Which importance score picks the best cubic operators

Example 1: H₂N···Cl···NO with Cl 2.14 Å from N2 and 2.14 Å from N5 (doublet), in 6-31G

The reacting complex H₂N···Cl···NO, with Cl 2.14 Å from N2 and 2.14 Å from N5, in a straight line. Its nuclei are fixed at these points, in Å:
Cl 0.008 −0.153 −0.41
N2 0.064 0.12 −2.532
H3 −0.039 −0.791 −2.962
H4 −0.742 0.674 −2.792
N5 −0.048 −0.426 1.711
O 0.067 0.609 2.309
We keep 25 electrons in 36 localized ROHF/6-31G orbitals of the doublet, and freeze 16 core electrons. Filled in Hartree–Fock: 1 = s(Cl), 2 = p(Cl), 3 = p′(Cl), 4 = σ(Cl–N2), 5 = sp(N2), 6 = σ(N2–H3), 7 = σ(N2–H4), 8 = s(N5), 9 = σ(N5–O), 10 = π(N5–O), 11 = π′(N5–O), 12 = sp(O). Half filled: 13 = π*(N5–O). Empty: 14 = σ*(Cl–N2), 15 = σ*(N2–H3), 16 = σ*(N2–H4), 17 = π*′(N5–O), 18 = σ*(N5–O). Outer (empty, and beyond the valence shells): 19–22 = s, px, py, pz on Cl; 23–26 = s, px, py, pz on N2; 27 = s on H3; 28 = s on H4; 29–32 = s, px, py, pz on N5; 33–36 = s, px, py, pz on O.

H is the Hamiltonian in these orbitals, defined by its integrals rounded to doubles, and E₀ is its lowest doublet energy, in this finite basis and not the continuum. Energies are in millihartree, measured from the Hartree–Fock energy, rounded to −644.08703 hartree. Hartree–Fock means the solution that our iterations reach, which need not be the lowest. Bounds are proved, rounding errors included, and other numbers are only computed. The bounds are rounded outwards, and the windows between them come from the printed numbers. A solve can stop short of its optimum, usually by under 0.1 millihartree, so two solves of the same program can differ slightly.

A lower bound L comes from a semidefinite program that writes H − L as a sum of squares, plus terms that vanish at this electron number and spin. The P, Q and G conditions supply the squares O†O in which O is a sum of terms a_p a_q (P), of terms a†_p a†_q (Q), or of terms a†_p a_q and a constant (G). The T2′ condition supplies (C + u)†(C + u) + (C + v)(C + v)†, whose three-body parts cancel. Here C is a sum of cubic terms a†_p a_q a_r, and u and v are sums of single annihilators. We take the state with S_z = S, and use the terms of T2′ that change S_z by ½. The dual program minimizes the energy over one- and two-electron density matrices that give the vanishing terms a zero mean and no allowed square a negative one. No real state need have these relaxed density matrices. A square's mean is a quadratic form in its coefficients, so each condition says that this form's matrix has no negative eigenvalue. To write it, we normal-order the terms with respect to Hartree–Fock, and count distinct products of spin-orbital operators as orthonormal.

An upper bound comes from a trial state, for which we try two or more choices of orbitals and starting point, suggested by a rough solve with T2′, and keep the most promising. Apart from the bound, we compute the state's second-order perturbation correction, from a random sample of its terms if there are too many to sum.

A selected-CI trial state of about 1 million determinants in localized orbitals gives E₀ ≤ −443.4, and second-order perturbation theory would lower its energy by 15.8. P, Q and G give E₀ ≥ −603.6, so the window between the bounds is 160.2 wide.

The whole T2′ matrix has rows for 36³ = 46656 index triples pqr. It gives E₀ ≥ −469.5, a window of 26.1. We now start from no triples, and add them in batches. In each round every score below proposes the remaining triples that it ranks highest, we solve with each proposal, and we keep the one that gains most. The batches' sizes are drawn at random, first as 2% to 4% of all triples and then as 45% to 90% of those that we have, and rounded to one figure. We stop once we have 97% of the whole matrix's gain, or when the next batch, before rounding, would take us past 70% of its triples. The triples pqr and prq go together, with the larger of their scores. We work out the scores with energies in hartree, and add 10⁻⁷ d_p d_q d_r to break ties. Here d_p is how far the trial state's occupation of p lies from Hartree–Fock's, plus 1 if p is half filled, and Γ_ps,qr = Σ_στ ⟨a†_pσ a†_sτ a_rτ a_qσ⟩ is the two-electron density matrix.
- least change: the least of d_p, d_q and d_r.
- median change: the median of d_p, d_q and d_r.
- product: d_p d_q d_r.
- occupied annihilators: how many of q and r are occupied in Hartree–Fock.
- exchange: the exchange integral (pq|qp) times d_r.
- amplitudes: the sum over s of the squared first-order amplitude (pq|sr)/(|f_p − f_q| + |f_s − f_r|), with f the diagonal of the spin-averaged Fock matrix, when q and r are occupied and p and s empty or the reverse.
- discrepancy: the sum over s of the squared difference between the present relaxed Γ_ps,qr and the trial state's.

In order of the orbitals, d = 0.012, 0.014, 0.011, 0.129, 0.029, 0.026, 0.026, 0.031, 0.028, 0.119, 0.045, 0.016, 1.877, 0.298, 0.025, 0.025, 0.862, 0.035, 0.007, 0.009, 0.009, 0.004, 0.005, 0.011, 0.005, 0.006, 0.002, 0.002, 0.007, 0.004, 0.007, 0.008, 0.007, 0.008, 0.007, 0.011.

Before trying a change, we find the lowest and the fifth-lowest eigenvalue of the enlarged T2′ matrix at the present relaxed density matrices, in thousandths. A negative eigenvalue is a violation, and any above −0.05 is shown as 0. For each proposal we also give its two highest triples, and its commonest patterns. A pattern such as e†ff says that p is an empty valence orbital and q and r are filled, and h is half filled, and o is outer.

Round 1, with a batch of at most 1000 triples.
score | highest triples | patterns | lowest eigenvalue | fifth
least change | (13,13,13) (13,17,13) | f†ff 22%, f†fe 22%, e†ff 11% | −34.5 | −23.8
median change | (13,13,13) (13,17,13) | e†eo 14% | −21.3 | −10.5
product | (13,13,13) (13,17,13) | e†fe 9.6% | −26.9 | −15.8
occupied annihilators | (13,13,13) (17,13,13) | f†fh 27%, o†fh 19%, e†ff 16% | −13.6 | −9.2
exchange | (9,13,9) (12,13,12) | o†eo 12%, o†ho 10% | −24.1 | −11.5
amplitudes | (4,14,14) (14,4,4) | f†eo 23%, o†ff 22%, f†oo 19% | −9.5 | −4.5
discrepancy | (5,17,5) (9,13,9) | f†ff 36%, f†fe 19%, e†ff 11% | −29.4 | −16.2
Gains (here and below, from the unrounded bounds), largest first: least change 6.9, amplitudes 5.7, exchange 5.5, discrepancy 3.3, product 2.2, median change 1.1, occupied annihilators 1.1.
The best proposal makes 1000 triples and gives E₀ ≥ −596.7, a window of 153.3.

Round 2, with a batch of at most 700 triples.
score | highest triples | patterns | lowest eigenvalue | fifth
least change | (6,13,13) (13,13,6) | f†ff 38%, f†fe 24%, e†ff 12% | −6.4 | −5.4
median change | (6,13,13) (13,13,6) | e†eo 20%, h†eo 10%, e†ho 10% | −10.6 | −6.3
product | (6,13,13) (13,13,6) | h†eo 9.1%, e†ho 9.1%, o†he 9.1% | −10.9 | −6.7
occupied annihilators | (6,13,13) (13,13,6) | f†fh 27%, o†fh 26%, h†ff 14% | −9.5 | −5.3
exchange | (12,13,12) (7,13,7) | o†eo 15%, o†ho 14% | −17.5 | −11.8
amplitudes | (15,6,6) (16,7,7) | f†eo 25%, o†ff 25%, f†oo 24% | −14.9 | −11.4
discrepancy | (1,13,1) (12,13,12) | f†ff 41%, f†fe 18%, f†fh 11% | −17.3 | −10.1
Gains, largest first: amplitudes 21.5, exchange 9.1, discrepancy 5.3, product 4.3, median change 3.7, occupied annihilators 3.0, least change 0.63.
The best proposal makes 1700 triples and gives E₀ ≥ −575.2, a window of 131.8.

Round 3, with a batch of at most 1000 triples.
score | highest triples | patterns | lowest eigenvalue | fifth
least change | (6,13,13) (13,13,6) | f†ff 30%, f†fe 22%, e†fe 11% | −10.9 | −8.2
median change | (6,13,13) (13,13,6) | e†eo 14% | −11.9 | −7.8
product | (6,13,13) (13,13,6) | f†fh 8.4%, e†eo 8.4% | −11.3 | −7.7
occupied annihilators | (6,13,13) (13,13,6) | o†fh 32%, f†fh 22%, e†ff 14% | −12.0 | −5.4
exchange | (12,13,12) (7,13,7) | o†ho 13%, o†eo 12% | −16.6 | −12.8
amplitudes | (11,31,29) (5,25,15) | f†eo 30%, o†ff 27%, f†oo 19% | −5.9 | −4.1
discrepancy | (1,13,1) (12,13,12) | f†ff 40%, f†fe 18%, e†fe 12% | −18.1 | −11.9
Gains, largest first: discrepancy 21.1, exchange 19.4, product 12.7, amplitudes 11.2, median change 10.8, occupied annihilators 7.8, least change 7.1.
The best proposal makes 2700 triples and gives E₀ ≥ −554.1, a window of 110.7.

Round 4, with a batch of at most 1000 triples.
score | highest triples | patterns | lowest eigenvalue | fifth
least change | (6,13,13) (6,17,13) | f†fe 25%, f†ff 19%, e†fe 12% | −4.0 | −2.5
median change | (6,13,13) (7,13,13) | e†eo 14% | −4.7 | −3.1
product | (6,13,13) (7,13,13) | e†eo 9.2% | −5.3 | −3.9
occupied annihilators | (6,13,13) (7,13,13) | o†fh 37%, f†ff 17%, e†ff 14% | −2.4 | −2.1
exchange | (16,16,13) (15,15,13) | o†ho 14%, o†eo 13%, f†ho 11% | −7.7 | −5.4
amplitudes | (11,31,29) (5,25,15) | f†eo 31%, o†ff 28%, f†oo 21% | −4.4 | −3.3
discrepancy | (16,5,4) (17,10,2) | f†fe 22%, f†fo 18%, e†ff 13% | −4.0 | −3.6
Gains, largest first: exchange 16.8, discrepancy 13.5, amplitudes 13.1, product 7.9, median change 7.2, occupied annihilators 3.6, least change 3.0.
The best proposal makes 3699 triples and gives E₀ ≥ −537.3, a window of 93.9.

Round 5, with a batch of at most 3000 triples.
score | highest triples | patterns | lowest eigenvalue | fifth
least change | (6,13,13) (6,17,13) | f†ff 28%, f†fe 28%, e†ff 12% | −5.4 | −3.7
median change | (6,13,13) (7,13,13) | f†fo 11% | −5.3 | −4.1
product | (6,13,13) (7,13,13) | h†fo 11% | −5.4 | −3.6
occupied annihilators | (6,13,13) (7,13,13) | o†ff 36%, f†ff 32%, e†ff 14% | −5.2 | −3.5
exchange | (15,23,17) (23,17,15) | o†fo 15%, f†fo 13%, o†eo 11% | −5.9 | −4.8
amplitudes | (11,31,29) (5,25,15) | o†ff 29%, f†oo 29%, f†eo 25% | −6.3 | −5.3
discrepancy | (17,13,2) (16,5,4) | o†ff 20%, f†fo 17%, f†ff 13% | −9.1 | −6.8
Gains, largest first: discrepancy 32.2, exchange 27.3, amplitudes 20.7, median change 12.9, product 11.8, occupied annihilators 11.6, least change 9.6.
The best proposal makes 6699 triples and gives E₀ ≥ −505.1, a window of 61.7.

Round 6, with a batch of at most 4000 triples.
score | highest triples | patterns | lowest eigenvalue | fifth
least change | (6,13,13) (6,17,13) | f†fe 18%, f†ff 18%, f†fo 11% | −2.2 | −1.9
median change | (6,13,13) (7,13,13) | f†fo 15%, e†fo 12%, o†fe 11% | −3.2 | −2.5
product | (6,13,13) (7,13,13) | h†fo 10% | −2.6 | −2.2
occupied annihilators | (6,13,13) (7,13,13) | o†ff 46%, f†ff 18% | −3.0 | −2.1
exchange | (15,23,17) (23,17,15) | o†fo 17%, o†eo 12%, o†oo 12% | −3.8 | −3.0
amplitudes | (11,31,29) (5,25,15) | f†oo 36%, f†eo 25%, o†ff 21% | −2.5 | −1.6
discrepancy | (11,30,30) (4,21,21) | o†ff 22%, f†fo 16%, f†oo 15% | −3.2 | −2.8
Gains, largest first: exchange 18.2, discrepancy 13.9, median change 9.7, amplitudes 8.9, occupied annihilators 7.6, product 7.2, least change 6.3.
The best proposal makes 10698 triples and gives E₀ ≥ −486.9, a window of 43.5.

Round 7, with a batch of at most 8000 triples.
score | highest triples | patterns | lowest eigenvalue | fifth
least change | (6,13,13) (6,17,13) | f†fo 18% | −1.7 | −1.5
median change | (6,13,13) (7,13,13) | f†fo 23%, e†fo 12%, o†fe 10% | −2.0 | −1.7
product | (6,13,13) (7,13,13) | f†fo 11%, e†fo 11% | −1.9 | −1.7
occupied annihilators | (6,13,13) (7,13,13) | o†ff 21%, f†fo 17%, e†fo 12% | −2.3 | −1.9
exchange | (22,32,14) (32,22,14) | o†fo 16%, f†fo 14% | −2.2 | −1.9
amplitudes | (11,31,29) (5,25,15) | f†oo 43%, o†ff 21%, f†eo 20% | −1.6 | −1.2
discrepancy | (36,8,4) (33,8,4) | f†oo 24%, o†ff 17%, f†fo 14% | −2.3 | −1.9
Gains, largest first: exchange 12.0, discrepancy 11.1, occupied annihilators 8.2, median change 7.7, amplitudes 7.1, product 6.2, least change 5.9.
The best proposal makes 18697 triples and gives E₀ ≥ −474.9, a window of 31.5.

Round 8, with a batch of at most 10000 triples.
score | highest triples | patterns | lowest eigenvalue | fifth
least change | (6,13,13) (6,17,17) | f†fo 17%, o†fo 14% | −1.1 | −0.9
median change | (6,13,13) (7,13,13) | f†fo 27%, e†fo 12%, o†ff 10% | −1.4 | −0.9
product | (6,13,13) (7,13,13) | f†fo 19%, e†fo 10% | −1.4 | −1.0
occupied annihilators | (6,13,13) (7,13,13) | f†fo 29%, o†fo 18%, e†fo 13% | −1.1 | −0.9
exchange | (25,31,23) (26,31,17) | o†fo 22%, f†fo 13%, o†oo 11% | −0.7 | −0.7
amplitudes | (11,31,29) (8,32,30) | f†oo 32%, o†ff 12%, f†eo 11% | −1.4 | −0.9
discrepancy | (10,17,3) (10,17,1) | f†oo 25%, f†fo 17%, o†ff 12% | −1.3 | −0.9
Gains, largest first: discrepancy 4.4, amplitudes 4.1, exchange 3.7, median change 3.2, occupied annihilators 3.1, product 3.0, least change 2.7.
The best proposal makes 28697 triples and gives E₀ ≥ −470.5, a window of 27.1.

So 62% of the triples gain 133.1 of the possible 134.1, or 99%.

Example 2: Cl···H···NO with H 1.32 Å from Cl and 1.76 Å from N (doublet), in 6-31G

The definitions and methods carry over from above, with every symbol now referring to this example.

The reacting complex Cl···H···NO, with H 1.32 Å from Cl and 1.76 Å from N, in a straight line. Its nuclei are fixed at these points, in Å:
H 0.226 −0.274 0
Cl −0.001 −1.574 0
N 0.527 1.46 0
O −0.488 2.102 0
We keep 19 electrons in 26 localized ROHF/6-31G orbitals of the doublet, and freeze 14 core electrons. Filled in Hartree–Fock: 1 = σ(H–Cl), 2 = s(Cl), 3 = pz(Cl), 4 = p(Cl), 5 = s(N), 6 = σ(N–O), 7 = π(N–O), 8 = πz(N–O), 9 = sp(O). Half filled: 10 = π*(N–O). Empty: 11 = σ*(H–Cl), 12 = πz*(N–O), 13 = σ*(N–O). Outer (empty, and beyond the valence shells): 14 = s on H; 15–18 = s, px, py, pz on Cl; 19–22 = s, px, py, pz on N; 23–26 = s, px, py, pz on O.

Energies are in millihartree, measured from the Hartree–Fock energy, rounded to −589.18895 hartree.

A selected-CI trial state of about 1 million determinants in localized orbitals gives E₀ ≤ −312.6, and second-order perturbation theory would lower its energy by 1.5. P, Q and G give E₀ ≥ −394.9, so the window between the bounds is 82.3 wide.

The whole T2′ matrix has rows for 26³ = 17576 index triples pqr. It gives E₀ ≥ −317.4, a window of 4.8. We now start from no triples, and add them in batches.
- relaxed Γ: the sum of Γ_ps,qr² over s in the present relaxed density matrices, for p and s different from q and r.
- trial Γ: the sum of Γ_ps,qr² over s in the trial state, for p and s different from q and r.
- eigenvectors: the squared coefficient of the triple in the ten lowest eigenvectors of the whole T2′ matrix at the present relaxed density matrices, each weighted by the size of its eigenvalue, and averaged over pqr and prq.
- random: a random number.

In order of the orbitals, d = 0.027, 0.011, 0.012, 0.012, 0.030, 0.030, 0.049, 0.101, 0.018, 1.025, 0.032, 0.102, 0.037, 0.002, 0.007, 0.011, 0.004, 0.011, 0.008, 0.006, 0.006, 0.004, 0.007, 0.008, 0.011, 0.008.

Round 1, with a batch of at most 400 triples.
score | highest triples | patterns | lowest eigenvalue | fifth
occupied annihilators | (10,10,10) (12,10,10) | f†fh 33%, o†fh 19%, h†ff 16% | −12.0 | −4.2
amplitudes | (12,8,8) (8,12,12) | o†ff 21%, f†oo 20%, f†eo 17% | −5.0 | −1.8
relaxed Γ | (12,8,7) (10,8,7) | o†ff 24%, f†oo 19%, e†ff 14% | −12.5 | −7.8
trial Γ | (12,8,8) (8,12,12) | o†ff 24%, f†oo 22%, f†eo 17% | −12.6 | −4.4
eigenvectors | (12,12,8) (8,12,10) | f†ff 19%, f†fe 17% | −30.8 | −20.4
random | (22,16,3) (21,22,2) | o†fo 21%, f†fo 13%, o†oo 13% | 0 | 0
Gains (here and below, from the unrounded bounds), largest first: relaxed Γ 6.1, eigenvectors 5.6, trial Γ 3.8, amplitudes 1.0, occupied annihilators 0.50, random 0.00.
The best proposal makes 400 triples and gives E₀ ≥ −388.7, a window of 76.1.

Round 2, with a batch of at most 300 triples.
score | highest triples | patterns | lowest eigenvalue | fifth
occupied annihilators | (10,10,10) (12,10,10) | f†fh 39%, o†fh 16%, e†fh 15% | −12.7 | −6.6
amplitudes | (12,10,10) (10,12,12) | f†eo 21%, o†fh 17%, f†oo 15% | −6.9 | −5.3
relaxed Γ | (13,8,8) (8,13,13) | f†eo 25%, o†ff 19%, f†oo 14% | −8.7 | −6.4
trial Γ | (8,25,12) (7,25,12) | f†eo 20%, f†oo 15%, o†ff 13% | −6.6 | −4.5
eigenvectors | (12,12,8) (12,12,12) | f†fe 26%, f†ff 21% | −23.7 | −19.4
random | (9,18,2) (12,16,9) | o†fo 22%, f†fo 12%, o†oo 10% | −4.3 | −2.1
Gains, largest first: eigenvectors 11.3, relaxed Γ 10.3, amplitudes 8.1, trial Γ 7.8, occupied annihilators 4.3, random 0.69.
The best proposal makes 700 triples and gives E₀ ≥ −377.5, a window of 64.9.

Round 3, with a batch of at most 600 triples.
score | highest triples | patterns | lowest eigenvalue | fifth
occupied annihilators | (12,10,10) (8,10,10) | o†fh 35%, f†fh 22%, f†ff 11% | −7.3 | −4.0
amplitudes | (12,10,10) (21,10,10) | f†eo 23%, f†oo 20%, o†ff 19% | −7.5 | −5.7
relaxed Γ | (13,8,8) (11,3,3) | f†eo 21%, o†ff 21%, f†oo 13% | −10.1 | −6.7
trial Γ | (8,25,12) (7,25,12) | f†eo 18%, f†oo 16%, o†ff 15% | −8.1 | −5.9
eigenvectors | (9,9,8) (6,9,6) | f†ff 26%, f†fe 12% | −9.2 | −7.2
random | (14,25,10) (13,13,2) | o†fo 16%, f†fo 14% | −1.8 | −1.3
Gains, largest first: relaxed Γ 20.3, trial Γ 17.7, amplitudes 16.4, eigenvectors 14.1, occupied annihilators 7.3, random 2.2.
The best proposal makes 1299 triples and gives E₀ ≥ −357.2, a window of 44.6.

Round 4, with a batch of at most 1000 triples.
score | highest triples | patterns | lowest eigenvalue | fifth
occupied annihilators | (12,10,10) (8,10,10) | f†ff 35%, o†fh 20%, f†fh 13% | −5.1 | −4.0
amplitudes | (12,10,10) (21,10,10) | f†oo 31%, o†ff 19%, f†eo 18% | −4.9 | −2.8
relaxed Γ | (6,12,12) (12,7,7) | o†ff 19%, f†oo 19%, f†eo 12% | −5.5 | −4.5
trial Γ | (10,25,12) (7,12,12) | f†oo 19%, o†ff 12%, f†eo 11% | −4.8 | −3.3
eigenvectors | (9,10,7) (6,6,1) | f†ff 23%, f†fo 14%, f†fe 10% | −9.8 | −7.9
random | (3,16,2) (17,25,18) | o†fo 18%, f†fo 14%, o†oo 13% | −2.1 | −1.8
Gains, largest first: eigenvectors 16.5, relaxed Γ 13.8, trial Γ 13.6, amplitudes 9.2, occupied annihilators 9.1, random 3.2.
The best proposal makes 2298 triples and gives E₀ ≥ −340.7, a window of 28.1.

Round 5, with a batch of at most 2000 triples.
score | highest triples | patterns | lowest eigenvalue | fifth
occupied annihilators | (3,10,10) (10,10,3) | o†ff 41%, f†ff 22%, o†fh 10% | −3.4 | −2.0
amplitudes | (10,21,21) (20,10,10) | f†oo 32%, o†ff 24%, f†eo 19% | −3.0 | −2.0
relaxed Γ | (26,7,7) (7,26,26) | f†oo 25%, o†ff 21%, f†eo 13% | −3.4 | −2.7
trial Γ | (12,7,7) (9,13,8) | f†oo 19%, o†ff 15%, f†eo 13% | −3.5 | −2.8
eigenvectors | (22,12,12) (25,10,10) | o†fo 23%, o†oo 11% | −3.9 | −3.6
random | (11,19,17) (13,19,6) | o†fo 20%, o†oo 15%, f†fo 14% | −1.6 | −1.2
Gains, largest first: trial Γ 16.0, relaxed Γ 13.9, eigenvectors 13.5, amplitudes 9.5, occupied annihilators 8.5, random 4.7.
The best proposal makes 4298 triples and gives E₀ ≥ −324.7, a window of 12.1.

Round 6, with a batch of at most 3000 triples.
score | highest triples | patterns | lowest eigenvalue | fifth
occupied annihilators | (3,10,10) (10,10,3) | o†ff 18%, f†ff 14%, f†fo 11% | −2.0 | −1.4
amplitudes | (22,10,10) (23,10,10) | f†oo 33%, o†ff 18% | −1.6 | −1.0
relaxed Γ | (10,9,4) (20,8,3) | f†oo 25%, o†ff 15% | −1.8 | −1.4
trial Γ | (5,23,14) (9,18,11) | f†oo 17%, o†fo 13%, f†fo 11% | −1.7 | −1.3
eigenvectors | (19,19,5) (26,26,12) | o†fo 25%, o†oo 18%, o†eo 12% | −2.7 | −2.4
random | (18,8,1) (22,14,8) | o†fo 22%, o†oo 17%, f†fo 14% | −1.2 | −1.0
Gains, largest first: eigenvectors 5.3, trial Γ 3.8, relaxed Γ 3.0, random 2.5, occupied annihilators 2.3, amplitudes 1.4.
The best proposal makes 7298 triples and gives E₀ ≥ −319.4, a window of 6.8.

So 42% of the triples gain 75.5 of the possible 77.5, or 97%.

Example 3: the nitrate radical with the three bonds at N each 40° out of plane, in the valence orbitals of 6-31G

The definitions and methods carry over from above, with every symbol now referring to this example.

The nitrate radical (NO₃, SMILES O=[N+]([O-])[O], with its heavy atoms numbered from the left), with the three bonds at N each 40° out of plane. Its nuclei are fixed at these points, in Å:
O1 −0.467 −0.177 −0.809
N 0 0.607 0
O3 0.934 −0.177 0
O4 −0.467 −0.177 0.809
We keep 23 electrons in 16 localized ROHF/6-31G valence orbitals of the doublet, freeze 8 core electrons and leave out everything beyond the span of the intrinsic atomic orbitals (built on a minimal ANO-RCC basis). Filled in Hartree–Fock: 1 = s(O1), 2 = p(O1), 3 = σ(O1–N), 4 = sp(N), 5 = σ(N–O3), 6 = σ(N–O4), 7 = s(O3), 8 = p(O3), 9 = pz(O3), 10 = s(O4), 11 = p(O4). Half filled: 12 = p(O1) + pz(O3) − p(O4). Empty: 13 = σ*(O1–N), 14 = p(O1) + p(O3) + p(O4), 15 = σ*(N–O3), 16 = σ*(N–O4).

Energies are in millihartree, measured from the Hartree–Fock energy, rounded to −278.13516 hartree.

A selected-CI trial state of about 500,000 determinants in natural orbitals gives E₀ ≤ −296.5, and second-order perturbation theory would lower its energy by 0.15. P, Q and G give E₀ ≥ −374.7, so the window between the bounds is 78.2 wide.

The whole T2′ matrix has rows for 16³ = 4096 index triples pqr. It gives E₀ ≥ −306.4, a window of 9.9. We now start from no triples, and add them in batches.
- median change: the median of d_p, d_q and d_r.
- product: d_p d_q d_r.
- occupied indices: how many of p, q and r are occupied in Hartree–Fock.
- exchange: the exchange integral (pq|qp) times d_r.
- discrepancy: the sum over s of the squared difference between the present relaxed Γ_ps,qr and the trial state's.
- eigenvectors: the squared coefficient of the triple in the ten lowest eigenvectors of the whole T2′ matrix at the present relaxed density matrices, each weighted by the size of its eigenvalue, and averaged over pqr and prq.
- random: a random number.

In order of the orbitals, d = 0.008, 0.516, 0.035, 0.020, 0.034, 0.035, 0.011, 0.078, 0.175, 0.008, 0.516, 1.222, 0.042, 1.081, 0.048, 0.042.

A pattern such as e†ff says that p is an empty valence orbital and q and r are filled, and h is half filled.

Round 1, with a batch of at most 100 triples.
score | highest triples | patterns | lowest eigenvalue | fifth
median change | (12,12,12) (12,14,12) | h†fh 22%, f†hh 11% | 0 | 0
product | (12,12,12) (12,14,12) | f†fh 16%, f†fe 10% | −5.0 | 0
occupied indices | (12,12,12) (2,12,12) | f†fh 38%, f†ff 20%, h†ff 17% | 0 | 0
exchange | (3,12,3) (6,12,6) | f†ff 30%, f†fh 22%, f†fe 22% | 0 | 0
discrepancy | (4,12,4) (3,12,3) | f†ff 40%, f†fh 36%, h†ff 18% | 0 | 0
eigenvectors | (14,12,12) (9,12,12) | f†fe 22%, e†ee 13%, f†fh 10% | −4.9 | 0
random | (9,10,4) (9,13,7) | f†ff 32%, f†fe 32% | 0 | 0
Gains (here and below, from the unrounded bounds), largest first: eigenvectors 0.01, median change 0.00, product 0.00, occupied indices 0.00, exchange 0.00, discrepancy 0.00, random 0.00.
The best proposal makes 100 triples and gives E₀ ≥ −374.7, a window of 78.2.

Round 2, with a batch of at most 60 triples.
score | highest triples | patterns | lowest eigenvalue | fifth
median change | (12,12,12) (11,12,12) | h†fh 20%, f†hh 15%, e†he 14% | −3.8 | −1.1
product | (12,12,12) (12,14,14) | f†fh 14%, f†fe 14%, h†ff 14% | −7.0 | −2.2
occupied indices | (12,12,12) (11,12,12) | f†fh 30%, f†ff 27%, h†ff 22% | −4.2 | −0.1
exchange | (3,12,3) (6,12,6) | f†fh 27%, f†fe 27%, f†ff 24% | −2.5 | 0
discrepancy | (4,12,4) (3,12,3) | f†ff 60%, f†fh 30%, h†ff 10% | −2.7 | 0
eigenvectors | (5,14,14) (8,12,8) | f†ff 13%, f†fe 13%, e†ff 12% | −6.5 | −4.3
random | (6,13,13) (4,9,5) | f†ff 41%, f†fe 24%, e†ff 17% | −1.6 | 0
Gains, largest first: eigenvectors 0.63, median change 0.12, exchange 0.09, occupied indices 0.08, discrepancy 0.05, product 0.04, random 0.04.
The best proposal makes 160 triples and gives E₀ ≥ −374.1, a window of 77.6.

Round 3, with a batch of at most 100 triples.
score | highest triples | patterns | lowest eigenvalue | fifth
median change | (12,12,12) (8,12,12) | h†fe 16%, e†fh 14%, h†fh 12% | −7.4 | −2.8
product | (12,12,12) (12,14,14) | f†fh 16%, h†ff 12%, e†he 12% | −8.5 | −4.3
occupied indices | (12,12,12) (12,2,2) | f†fh 40%, h†ff 24%, f†ff 21% | −6.1 | −2.6
exchange | (3,12,3) (6,12,6) | f†ff 36%, f†fe 16%, f†fh 14% | −5.1 | −2.2
discrepancy | (4,12,4) (3,12,3) | f†ff 36%, f†fh 36%, h†ff 28% | −3.4 | −1.2
eigenvectors | (14,16,4) (14,13,4) | f†fe 28%, f†ff 18%, f†fh 18% | −9.4 | −6.5
random | (14,7,5) (12,3,2) | f†ff 26%, f†fe 22%, e†ff 18% | −3.4 | −1.3
Gains, largest first: eigenvectors 3.1, product 0.90, exchange 0.89, median change 0.74, occupied indices 0.67, random 0.42, discrepancy 0.29.
The best proposal makes 259 triples and gives E₀ ≥ −370.9, a window of 74.4.

Round 4, with a batch of at most 200 triples.
score | highest triples | patterns | lowest eigenvalue | fifth
median change | (12,12,12) (8,12,12) | e†fe 11%, h†fe 10% | −8.7 | −4.7
product | (12,12,12) (12,2,2) | e†fe 14%, f†fh 11%, h†fe 10% | −8.4 | −4.5
occupied indices | (12,12,12) (12,2,2) | f†ff 38%, f†fh 31%, h†ff 22% | −6.7 | −4.4
exchange | (3,12,3) (6,12,6) | f†ff 26%, f†fe 20%, f†fh 17% | −9.9 | −5.6
discrepancy | (4,12,4) (3,12,3) | f†ff 43%, f†fh 25%, h†ff 20% | −5.6 | −3.4
eigenvectors | (4,4,3) (4,6,4) | f†fe 24%, f†ff 19%, e†fe 12% | −14.6 | −9.3
random | (5,15,6) (7,3,1) | f†ff 40%, f†fe 20%, e†ff 14% | −5.0 | −3.4
Gains, largest first: eigenvectors 8.6, exchange 4.5, random 3.1, median change 2.8, occupied indices 2.7, product 2.6, discrepancy 2.2.
The best proposal makes 458 triples and gives E₀ ≥ −362.3, a window of 65.8.

Round 5, with a batch of at most 300 triples.
score | highest triples | patterns | lowest eigenvalue | fifth
median change | (8,12,12) (15,12,12) | f†fh 13%, f†fe 13%, f†ff 10% | −9.1 | −6.2
product | (9,14,14) (8,12,12) | f†ff 12%, f†fh 11%, f†fe 11% | −9.3 | −6.2
occupied indices | (8,12,12) (2,12,9) | f†ff 48%, f†fh 31%, h†ff 17% | −6.0 | −4.4
exchange | (3,12,3) (6,12,6) | f†ff 27%, f†fe 15%, f†fh 13% | −11.3 | −5.6
discrepancy | (3,12,3) (6,12,6) | f†ff 49%, f†fh 18%, h†ff 13% | −5.0 | −4.5
eigenvectors | (12,5,2) (12,11,5) | f†ff 26%, f†fe 21%, e†fe 15% | −11.2 | −8.3
random | (16,16,7) (12,16,2) | f†ff 36%, f†fe 27%, e†ff 10% | −4.9 | −3.7
Gains, largest first: eigenvectors 9.8, exchange 7.6, median change 5.4, discrepancy 5.2, product 5.0, random 4.9, occupied indices 4.2.
The best proposal makes 758 triples and gives E₀ ≥ −352.5, a window of 56.0.

Round 6, with a batch of at most 500 triples.
score | highest triples | patterns | lowest eigenvalue | fifth
median change | (8,12,12) (6,12,12) | f†ff 28%, f†fe 18%, f†fh 14% | −6.7 | −5.4
product | (9,14,14) (8,12,12) | f†ff 19%, f†fe 18%, f†fh 13% | −7.4 | −5.7
occupied indices | (8,12,12) (2,12,9) | f†ff 61%, f†fh 24%, h†ff 13% | −6.2 | −4.5
exchange | (3,12,3) (6,12,6) | f†fe 26%, f†ff 21%, f†fh 12% | −9.7 | −6.0
discrepancy | (10,12,10) (1,12,1) | f†ff 39%, f†fe 18%, e†ff 17% | −8.3 | −5.8
eigenvectors | (15,12,2) (15,12,11) | f†fe 29%, f†ff 22%, e†fe 13% | −11.5 | −8.7
random | (16,8,2) (3,11,3) | f†ff 36%, f†fe 23%, e†ff 12% | −7.1 | −5.0
Gains, largest first: eigenvectors 14.6, exchange 13.1, random 10.7, discrepancy 10.5, product 7.0, median change 6.0, occupied indices 6.0.
The best proposal makes 1257 triples and gives E₀ ≥ −337.9, a window of 41.4.

Round 7, with a batch of at most 700 triples.
score | highest triples | patterns | lowest eigenvalue | fifth
median change | (8,12,12) (4,12,12) | f†ff 36%, f†fe 17%, e†ff 11% | −5.4 | −4.3
product | (8,12,12) (12,15,14) | f†ff 20%, f†fe 18%, e†ff 12% | −7.2 | −4.8
occupied indices | (8,12,12) (4,12,12) | f†ff 72%, f†fh 16%, h†ff 11% | −3.3 | −2.6
exchange | (10,12,10) (1,12,1) | f†fe 24%, f†ff 23%, e†ff 13% | −7.4 | −5.2
discrepancy | (10,12,10) (1,12,1) | f†ff 24%, e†ff 23%, f†fe 13% | −7.6 | −6.6
eigenvectors | (13,14,13) (16,16,14) | f†ff 34%, f†fe 33%, e†fe 15% | −6.9 | −5.7
random | (1,15,14) (6,11,5) | f†ff 37%, f†fe 25%, e†ff 11% | −4.6 | −3.5
Gains, largest first: discrepancy 17.1, eigenvectors 14.7, exchange 13.2, random 9.7, product 9.4, median change 7.2, occupied indices 5.1.
The best proposal makes 1957 triples and gives E₀ ≥ −320.8, a window of 24.3.

So 48% of the triples gain 53.9 of the possible 68.3, or 79%.